A one-dimensional atom A₂BC with contact forces

The real line holds two bosons A of mass 5 and charge −1, one particle B of mass 3 and charge 1 and a fixed centre C of charge 1. H = Σpᵢ²/2mᵢ + Σgᵢⱼδ(xᵢ − xⱼ) over six pairs (ħ = 1), with the charges' products g(AA) = 1, g(AB) = −1, g(AC) = −1 and g(BC) = 1. Is A₂BC stable, and where is the bottom E of its spectrum?

Decimal bounds, including those on the margin of stability, are rounded outwards (lower ones down, upper ones up). Percentages come from the printed bounds.

A pair of reduced mass μ has the cusp exp(−κ|x|), with κ = −μg: κ(AA) = −1 × 5/2 = −5/2, κ(AB) = 1 × 15/8 = 15/8, κ(AC) = 1 × 5 = 5 and κ(BC) = −1 × 3 = −3. So AB is bound at −½ × 15/8 × 1 = −15/16 and AC is bound at −½ × 5 × 1 = −5/2.

Share each particle's kinetic energy equally among its attractive pairs (two for A, two for B), which then have reduced masses μ(AB) = 15/4 and μ(AC) = 10. Dropping the AA and BC repulsion leaves E ≥ −Σμg²/2 = −55/4 = −13.7500.

Barta: E is at least the least Hψ/ψ of any positive ψ. The product ψ of the six cusps cancels every δ, and decays in each gap at the rate a = Σκ of the pairs spanning it. With vᵢ = −∂ᵢ ln ψ/mᵢ, the six orderings up to reflection have
ordering | a | v | Hψ/ψ = −Σ½mv² | probability
AABC | 35/8, 55/4, 7 | −7/8, −15/8, 9/4, 0 | −245/128 − 1125/128 − 243/32 = −1171/64 | 1/188
AACB | 35/8, 55/4, 3/4 | −7/8, −15/8, 0, 1/4 | −245/128 − 1125/128 − 3/32 = −691/64 | 7/141
ABAC | 35/8, 11/8, 7 | −7/8, 1, −9/8, 0 | −245/128 − 3/2 − 405/128 = −421/64 | 5/94
ABCA | 35/8, 11/8, 35/8 | −7/8, 1, 0, 7/8 | −245/128 − 3/2 − 245/128 = −341/64 | 4/47
ACAB | 35/8, 11/8, 3/4 | −7/8, 0, 1/8, 1/4 | −245/128 − 5/128 − 3/32 = −131/64 | 70/141
BAAC | 3/4, 11/8, 7 | −1/4, −1/8, −9/8, 0 | −3/32 − 5/128 − 405/128 = −211/64 | 175/564
The least value, in AABC, proves E ≥ −1171/64 ≥ −18.2969. The probabilities go as 1/Πa, and averaging gives E ≤ −15683/4512 ≤ −3.4758.

The v need not be a gradient. Squaring ∂ᵢ + mᵢvᵢ proves E ≥ −max Σ½mv² whenever the separation speeds of two neighbours, before and after their exchange, add up to at least −2g: −2 for AA, 2 for AB, 2 for AC and −2 for BC. The centre C keeps v = 0. The optimum rounds to this, with v reversed and negated in mirror images.
ordering | v | Σ½mv²
AABC | 0, −0.89, 1.48, 0 | 5.26585
AACB | −0.4, −1.4, 0, 0 | 5.3
ABAC | −1.05, −0.54, −0.91, 0 | 5.2639
ABCA | −0.6, 0.98, 0, 1.09 | 5.31085
ACAB | −1.06, 0, 0.6, 1.02 | 5.2696
BAAC | −1.43, 0.06, −0.94, 0 | 5.28535
In ABCA, for instance, AB has 1.58 + 0.42 = 2 with BACA, BC has −0.98 − 0.98 = −1.96 with ACBA and CA has 1.09 + 0.91 = 2 with ABAC. Hence E ≥ −5.31085.

For an upper bound, let the rate in a gap depend freely on the two groups that it separates: a = 4.5 for A–ABC, 2.2 for B–A₂C, 8.1 for C–A₂B, 11.9 for A₂–BC and 3.4 for AB–AC.
ordering | probability | v | Σ½mv² | contacts Σga
AABC | 0.0290 | −0.9, −1.48, 19/15, 0 | 9.908 | 4.5 − 11.9 + 8.1 = 0.7
AACB | 0.1066 | −0.9, −1.48, 0, 11/15 | 8.308 | 4.5 − 11.9 + 2.2 = −5.2
ABAC | 0.1014 | −0.9, 11/30, −0.94, 0 | 4.436 | −4.5 − 3.4 − 8.1 = −16
ABCA | 0.1825 | −0.9, 11/30, 0, 0.9 | 4.252 | −4.5 + 3.4 − 4.5 = −5.6
ACAB | 0.3732 | −0.9, 0, 0.24, 11/15 | 2.976 | −4.5 − 3.4 − 2.2 = −10.1
BAAC | 0.2073 | −11/15, −0.24, −0.94, 0 | 3.160 | −2.2 + 3.4 − 8.1 = −6.9
The unrounded entries give E ≤ −4.2141, and sums of 3, 8 and 24 such functions, with identical particles told apart and then symmetrized, give −4.2946, −4.3743 and −4.4220 (1.4 s).

Against E ≤ −4.4220, relative gaps are 211% for shared kinetic energy, 314% for Barta and 20% for the unrounded v, whose bound is −5.2843 (20 ms). Dropping the AA repulsion lowers that to −6.955. Dropping the BC repulsion lowers that to −6.310. Uncertified, the optimum's multipliers (and the trial state) give probability 0.218 (0.349) to ACAB, 0.227 (0.175) to ABCA and 0.133 (0.174) to BAAC, the trial state's three likeliest orderings, while ⟨δ⟩ is 0.82 (1.24) for AA, 1.98 (1.67) for AB, 3.71 (3.84) for AC and under 0.01 (0.96) for BC.

The same bound on the fragments gives thresholds of at least −3.4723 for B + A₂C, −55/16 for AB + AC, at least −3.2795 for A + ABC, at least −1.8262 for C + A₂B and 0 for A₂ + BC. So A₂BC is stable, by at least 0.9497, or about 21% of |E|.